Sum-rule bounds on the polarizability of HCNH⁺

HCNH⁺ is linear, in the order H–C–N–H′ along z. It has C–H = 1.10 Å, C–N = 1.14 Å and N–H′ = 1.03 Å. Ĥ is the Coulomb Hamiltonian of 8 electrons (6 more are frozen) in 8 orbitals: 4σ² 5σ² 1π⁴ of Hartree–Fock (RHF) in aug-cc-pVDZ, and the 4 virtual combinations spanning their coupled response to an electric field along z. Its rounded integrals define a finite-basis problem, not the continuum one. Energies are in Eh, with totals counted from E(RHF) = −93.170 Eh. The Fock levels are 4σ −1.174 (56% on N), 5σ −1.059 (53% on C), 1π −0.839 (63% on N), v₁ −0.123, v₂ 0.010 (39% on H) and v₃ 0.092 (44% on H′). Percentages are uncertified weights of orbitals on atoms and, below, of vectors in excitations i → a of the RHF determinant (only the largest are listed).

ψ is the lowest of 492 ¹A₁ states (in C₂v). An excited state n, at ω above it, has strength s = |⟨n|Z|ψ⟩|², where Z sums the electrons' coordinates. Bound α_zz = 2Σs/ω in atomic units, from the sums m_k = Σsωᵏ, which are expectation values in ψ, and a sharp floor under ω. Bounds are rounded outwards. Widths are taken from the printed bounds; other table entries, intermediate steps and diagnostics use unrounded values.

Z takes ψ into 491 excited ¹A₁ states, as 52% 1π → v₁, 27% 5σ → v₂ and 12% 4σ → v₃. The lowest (97% 1π → v₁) has ω ≥ Δ = 0.368. Both ψ and Δ come from an untimed diagonalization, and are then verified. The sums are m₀ = 6.00668, m₁ = 3.82820, m₂ = 2.51798 and m₃ = 1.73578. Putting every ω at Δ gives Unsöld's α_zz ≤ 2m₀/Δ = 12.013/0.368 ≈ 32.7. The mean is a₁ = m₁/m₀ = 0.63732, so by convexity α_zz ≥ 12.013/0.63732 ≈ 18.84. With the variance b₁² = m₂/m₀ − a₁² ≈ 0.01302, the worst case is a 2×2 matrix with elements a₁, b₁ and a* that has one level at Δ. That needs a* = 0.368 + 0.01302/(0.63732 − 0.368) ≈ 0.4163, so α_zz ≤ 12.013/(0.63732 − 0.01302/0.4163) ≈ 19.83. From m₃ the true element is a₂ ≈ 1.038, and 12.013/(0.63732 − 0.01302/1.038) ≈ 19.22 is a lower bound again. In general the sums through m_2k fix k Lanczos steps, and α_zz = 2m₀/(a₁ − b₁²/(a₂ − b₂²/…)). As the derivatives of 1/ω alternate in sign, this is too low when cut off after a_k (Gauss), and too high when closed by the a* that puts a pole at Δ (Radau):
k | a_k | b_k | a* | α_zz ≥ | ≤ | width/middle
1 | 0.6373 | 0.1141 | 0.4163 | 18.84 | 19.83 | 5.1%
2 | 1.038 | 0.4250 | 0.6584 | 19.22 | 19.37 | 0.78%
3 | 1.691 | 0.7021 | 0.8453 | 19.272 | 19.301 | 0.15%
4 | 2.635 | 1.042 | 0.9743 | 19.2785 | 19.2844 | 0.031%
5 | 3.018 | 1.284 | 1.175 | 19.2796 | 19.2811 | 0.0078%

The 5 steps take 1 ms. At k = 2, Gauss puts the rounded strengths 5.614 at 0.607 and 0.393 at 1.069, and Radau 0.325 at 0.368, 5.567 at 0.639 and 0.115 at 1.327. The uncertified spectrum's main lines are 4.19 at 0.577 (88% 1π → v₁), 0.865 at 0.723 (51% 1π² → v₁²) and 0.448 at 0.725 (44% 1π² → v₁²). Radau's pole at Δ gives 9.1% of its bound, but that level is dark. The upper side has 63% of the unrounded slack. The oscillator strengths sum to 2m₁ = 7.66, against 8 active electrons.

For comparison, coupled Hartree–Fock with all electrons and all of aug-cc-pVDZ gives α_zz = 20.0 (uncertified). At a frequency ν < 0.368, 2/ω becomes 1/(ω − ν) + 1/(ω + ν). At k = 5, the ν² coefficient of α_zz lies in [52.01, 52.12], and α_zz(ν) in:
ν | k = 1 | k = 2 | k = 5
0.11 | [19.4, 20.8] | [19.86, 20.08] | [19.9311, 19.9342]
0.22 | [21.3, 24.3] | [22.05, 22.70] | [22.194, 22.211]
0.33 | [25.7, 44.7] | [27.0, 33.0] | [27.47, 27.75]

Changing C–N from 1.14 Å, with new orbitals:
C–N | Δ | m₀ | a₁ | b₁ | α_zz at k = 1 | at k = 5
1.00 Å | 0.457 | 5.485 | 0.6874 | 0.0894 | [15.95, 16.35] | [16.1262, 16.1266]
1.30 Å | 0.294 | 6.612 | 0.5935 | 0.138 | [22.2, 24.5] | [23.1991, 23.2042]
1.50 Å | 0.228 | 7.283 | 0.5514 | 0.164 | [26.4, 31.4] | [28.251, 28.268]

So α_zz rises at each step from 1.00 Å to 1.50 Å.